Staging in an intercalation compound, with V₁, V₂, V₃, V₄ and μ

Each gallery of an infinite layered host is empty or full, n = 0 or 1. The energy is the sum over i of w = V₁nᵢ₋₁nᵢ + V₂nᵢ₋₂nᵢ + V₃nᵢ₋₃nᵢ + V₄nᵢ₋₄nᵢ − μnᵢ. Bound the least energy per gallery, E₀, over all sequences, for (V₁, V₂, V₃, V₄, μ) = (3, 1, 1, 1, 9), (3, 6, 8, 4, 10) and (4, 1, 2, 1, 13).

A sequence is a walk v → v′ on 16 states, the last four symbols, and w(x) is the cost of appending x. For any function u, u(v′) − u(v) telescopes, so E₀ ≥ min [w + u(v′) − u(v)] over all steps. Any cycle's mean cost is an upper bound, and the best u reaches the minimum mean cycle.

For (3, 1, 1, 1, 9), no step is cheaper than appending 1 to 0000, so E₀ ≥ −9. Howard's policy iteration chooses one step p from each state, at first the cheapest. It keeps the best cycle, reroutes the states that miss it, and solves u(v) = w − (cycle mean) + u(v′) along p. The next round takes the steps of least w + u(v′). The table gives each round's p, after rerouting, and its u.

v | w(0) | w(1) | p₁ | u₁ | p₂ | u₂ | p₃ | u₃ | p₄ | u₄
0000 | 0 | −9 | 1 | −12 | 1 | −8 | 1 | −14/3 | 1 | −33/5
0001 | 0 | −6 | 1 | −6 | 1 | −5/2 | 1 | 2/3 | 1 | −7/5
0010 | 0 | −8 | 1 | −9 | 1 | −9/2 | 1 | −2 | 1 | −21/5
0011 | 0 | −5 | 1 | −3 | 0 | 0 | 1 | 3 | 1 | 4/5
0100 | 0 | −8 | 1 | −10 | 1 | −11/2 | 1 | −8/3 | 1 | −23/5
0101 | 0 | −5 | 1 | −4 | 0 | 0 | 1 | 7/3 | 1 | 0
0110 | 0 | −7 | 1 | −7 | 1 | −7/2 | 1 | 0 | 1 | −13/5
0111 | 0 | −4 | 1 | −1 | 0 | 1 | 1 | 13/3 | 1 | 2
1000 | 0 | −8 | 1 | −11 | 1 | −7 | 1 | −11/3 | 1 | −28/5
1001 | 0 | −5 | 1 | −5 | 0 | −1 | 1 | 5/3 | 1 | −2/5
1010 | 0 | −7 | 1 | −8 | 1 | −7/2 | 1 | −1 | 1 | −16/5
1011 | 0 | −4 | 1 | −2 | 0 | 0 | 0 | 11/3 | 0 | 6/5
1100 | 0 | −7 | 1 | −9 | 1 | −9/2 | 1 | −5/3 | 1 | −18/5
1101 | 0 | −4 | 1 | −3 | 0 | 0 | 1 | 10/3 | 0 | 3/5
1110 | 0 | −6 | 1 | −6 | 1 | −5/2 | 1 | 1 | 1 | −8/5
1111 | 0 | −3 | 1 | 0 | 0 | 1 | 0 | 14/3 | 0 | 11/5

Gaps are relative to the full range of the energy per gallery, from the minimum to the maximum mean cycle, 19/5.
Round 1: repeating (1) gives E₀ ≤ −3. The worst step, 1111 → 1110, gives E₀ ≥ −6, a gap of 79%.
Round 2: repeating (01) gives E₀ ≤ −7/2. The worst step, 0101 → 1011, gives E₀ ≥ −5, a gap of 39%.
Round 3: repeating (110) gives E₀ ≤ −11/3. The worst step, 1101 → 1010, gives E₀ ≥ −1 − 10/3 = −13/3, a gap of 18%.
Round 4: repeating (10101) gives E₀ ≤ −19/5. Take u = u₄. Then no excess Δ = w + u(v′) − u(v) + 19/5 is negative:

v | u | Δ(0) | Δ(1)
0000 | −33/5 | 19/5 | 0
0001 | −7/5 | 1 | 0
0010 | −21/5 | 17/5 | 0
0011 | 4/5 | 2/5 | 0
0100 | −23/5 | 14/5 | 0
0101 | 0 | 3/5 | 0
0110 | −13/5 | 14/5 | 0
0111 | 2 | 1/5 | 0
1000 | −28/5 | 14/5 | 0
1001 | −2/5 | 0 | 0
1010 | −16/5 | 12/5 | 0
1011 | 6/5 | 0 | 3/5
1100 | −18/5 | 9/5 | 0
1101 | 3/5 | 0 | 2/5
1110 | −8/5 | 9/5 | 0
1111 | 11/5 | 0 | 4/5

Δ vanishes along 1011 → 0110 → 1101 → 1010 → 0101 → 1011, which repeats (01011), with spacings 2, 2 and 1, so E₀ = (V₁ + 2V₂ + 2V₃ + V₄ − 3μ)/5 = −19/5. No other cycle ties. A cheapest fault, …(01011) 011 (01011)…, pays 2/5 on 1101 → 1011. Now vary V₄ alone. As E₀ is concave, certificates at the crossings and limits (not shown) prove the whole table.

a ground state | E₀ | range
(1) | V₄ − 4 | V₄ ≤ −1
(0111) | (3V₄ − 17)/4 | −1 ≤ V₄ ≤ 1/3
(0101111) | (3V₄ − 29)/7 | 1/3 ≤ V₄ ≤ 5/8
(01011) | (V₄ − 20)/5 | 5/8 ≤ V₄ ≤ 5/2
(00101101) | −7/2 | V₄ ≥ 5/2

For (3, 6, 8, 4, 10), no step is cheaper than appending 1 to 0000, so E₀ ≥ −10.

v | w(0) | w(1) | p₁ | u₁ | p₂ | u₂ | p₃ | u₃
0000 | 0 | −10 | 1 | −23/3 | 1 | 0 | 1 | 0
0001 | 0 | −7 | 1 | 0 | 1 | 43/6 | 1 | 43/6
0010 | 0 | −4 | 1 | 22/3 | 0 | 17/2 | 0 | 17/2
0011 | 0 | −1 | 1 | 14/3 | 0 | 34/3 | 0 | 34/3
0100 | 0 | −2 | 1 | 13/3 | 0 | 17/3 | 0 | 17/3
0101 | 0 | 1 | 0 | 9 | 1 | 91/6 | 0 | 34/3
0110 | 0 | 4 | 0 | 1 | 0 | 17/2 | 0 | 17/2
0111 | 0 | 7 | 0 | 10/3 | 0 | 34/3 | 0 | 34/3
1000 | 0 | −6 | 1 | −11/3 | 0 | 17/6 | 0 | 17/6
1001 | 0 | −3 | 1 | 4 | 1 | 67/6 | 1 | 67/6
1010 | 0 | 0 | 0 | 20/3 | 0 | 17/2 | 0 | 17/2
1011 | 0 | 3 | 0 | 10/3 | 0 | 34/3 | 0 | 34/3
1100 | 0 | 2 | 0 | −4/3 | 0 | 17/3 | 0 | 17/3
1101 | 0 | 5 | 0 | 9 | 0 | 34/3 | 0 | 34/3
1110 | 0 | 8 | 0 | 1 | 0 | 17/2 | 0 | 17/2
1111 | 0 | 11 | 0 | 10/3 | 0 | 34/3 | 0 | 34/3

Gaps are relative to the full range, 83/6.
Round 1: repeating (110001) gives E₀ ≤ −7/3. The worst step, 0100 → 1000, gives E₀ ≥ −11/3 − 13/3 = −8, a gap of 41%.
Round 2: repeating (110000) gives E₀ ≤ −17/6. The worst step, 0101 → 1010, gives E₀ ≥ 17/2 − 91/6 = −20/3, a gap of 28%.
Round 3: repeating (110000) gives E₀ ≤ −17/6. Take u = u₃. Then no excess Δ = w + u(v′) − u(v) + 17/6 is negative:

v | u | Δ(0) | Δ(1)
0000 | 0 | 17/6 | 0
0001 | 43/6 | 25/6 | 0
0010 | 17/2 | 0 | 5/3
0011 | 34/3 | 0 | 11/6
0100 | 17/3 | 0 | 19/3
0101 | 34/3 | 0 | 23/6
0110 | 17/2 | 0 | 29/3
0111 | 34/3 | 0 | 59/6
1000 | 17/6 | 0 | 7/6
1001 | 67/6 | 1/6 | 0
1010 | 17/2 | 0 | 17/3
1011 | 34/3 | 0 | 35/6
1100 | 17/3 | 0 | 31/3
1101 | 34/3 | 0 | 47/6
1110 | 17/2 | 0 | 41/3
1111 | 34/3 | 0 | 83/6

Δ vanishes along 0011 → 0110 → 1100 → 1000 → 0000 → 0001 → 0011, which repeats (000011), with spacings 5 and 1, so E₀ = (V₁ − 2μ)/6 = −17/6. No other cycle ties. A cheapest fault, …(000011) 00011 (000011)…, pays 7/6 on 1000 → 0001. Now vary μ alone.

a ground state | E₀ | range
(0) | 0 | μ ≤ 0
(00001) | −μ/5 | 0 ≤ μ ≤ 15/4
(000011) | (3 − 2μ)/6 | 15/4 ≤ μ ≤ 51/4
(0000111) | (12 − 3μ)/7 | 51/4 ≤ μ ≤ 40/3
(000111) | (16 − 3μ)/6 | 40/3 ≤ μ ≤ 86/3
(0001111) | (33 − 4μ)/7 | 86/3 ≤ μ ≤ 117/4
(001111) | (45 − 4μ)/6 | 117/4 ≤ μ ≤ 153/4
(01111) | (63 − 4μ)/5 | 153/4 ≤ μ ≤ 42
(1) | 21 − μ | μ ≥ 42

For (4, 1, 2, 1, 13), no step is cheaper than appending 1 to 0000, so E₀ ≥ −13.

v | w(0) | w(1) | p₁ | u₁ | p₂ | u₂ | p₃ | u₃
0000 | 0 | −13 | 1 | −16 | 1 | −23/2 | 1 | −72/7
0001 | 0 | −9 | 1 | −8 | 1 | −4 | 1 | −3
0010 | 0 | −12 | 1 | −12 | 1 | −13/2 | 1 | −44/7
0011 | 0 | −8 | 1 | −4 | 1 | −1/2 | 1 | 2/7
0100 | 0 | −11 | 1 | −13 | 1 | −17/2 | 1 | −51/7
0101 | 0 | −7 | 1 | −5 | 0 | 0 | 1 | 0
0110 | 0 | −10 | 1 | −9 | 1 | −9/2 | 1 | −27/7
0111 | 0 | −6 | 1 | −1 | 0 | 2 | 1 | 18/7
1000 | 0 | −12 | 1 | −15 | 1 | −21/2 | 1 | −65/7
1001 | 0 | −8 | 1 | −7 | 1 | −3 | 1 | −2
1010 | 0 | −11 | 1 | −11 | 1 | −11/2 | 1 | −37/7
1011 | 0 | −7 | 1 | −3 | 0 | 1 | 1 | 9/7
1100 | 0 | −10 | 1 | −12 | 1 | −15/2 | 1 | −44/7
1101 | 0 | −6 | 1 | −4 | 0 | 0 | 0 | 3/7
1110 | 0 | −9 | 1 | −8 | 1 | −7/2 | 1 | −20/7
1111 | 0 | −5 | 1 | 0 | 0 | 2 | 0 | 20/7

Gaps are relative to the full range, 40/7.
Round 1: repeating (1) gives E₀ ≤ −5. The worst step, 1111 → 1110, gives E₀ ≥ −8, a gap of 53%.
Round 2: repeating (01) gives E₀ ≤ −11/2. A worst step, 0101 → 1011, gives E₀ ≥ −7 + 1 = −6, a gap of 8.8%.
Round 3: repeating (1110101) gives E₀ ≤ −40/7. Take u = u₃. Then no excess Δ = w + u(v′) − u(v) + 40/7 is negative:

v | u | Δ(0) | Δ(1)
0000 | −72/7 | 40/7 | 0
0001 | −3 | 17/7 | 0
0010 | −44/7 | 33/7 | 0
0011 | 2/7 | 11/7 | 0
0100 | −51/7 | 26/7 | 0
0101 | 0 | 3/7 | 0
0110 | −27/7 | 23/7 | 0
0111 | 18/7 | 2/7 | 0
1000 | −65/7 | 33/7 | 0
1001 | −2 | 10/7 | 0
1010 | −37/7 | 26/7 | 0
1011 | 9/7 | 4/7 | 0
1100 | −44/7 | 19/7 | 0
1101 | 3/7 | 0 | 4/7
1110 | −20/7 | 16/7 | 0
1111 | 20/7 | 0 | 5/7

Δ vanishes along 1111 → 1110 → 1101 → 1010 → 0101 → 1011 → 0111 → 1111, which repeats (0101111), with spacings 2, 2, 1, 1 and 1, so E₀ = (3V₁ + 4V₂ + 3V₃ + 3V₄ − 5μ)/7 = −40/7. No other cycle ties. A cheapest fault, …(0101111) 0101110101111 (0101111)…, pays 2/7 on 0111 → 1110. Now vary V₂ alone.

a ground state | E₀ | range
(1) | V₂ − 6 | V₂ ≤ −2/3
(0101111) | (4V₂ − 44)/7 | −2/3 ≤ V₂ ≤ 5/3
(01011) | (2V₂ − 30)/5 | 5/3 ≤ V₂ ≤ 3
(00111) | (V₂ − 27)/5 | 3 ≤ V₂ ≤ 9/2
(0011) | −9/2 | V₂ ≥ 9/2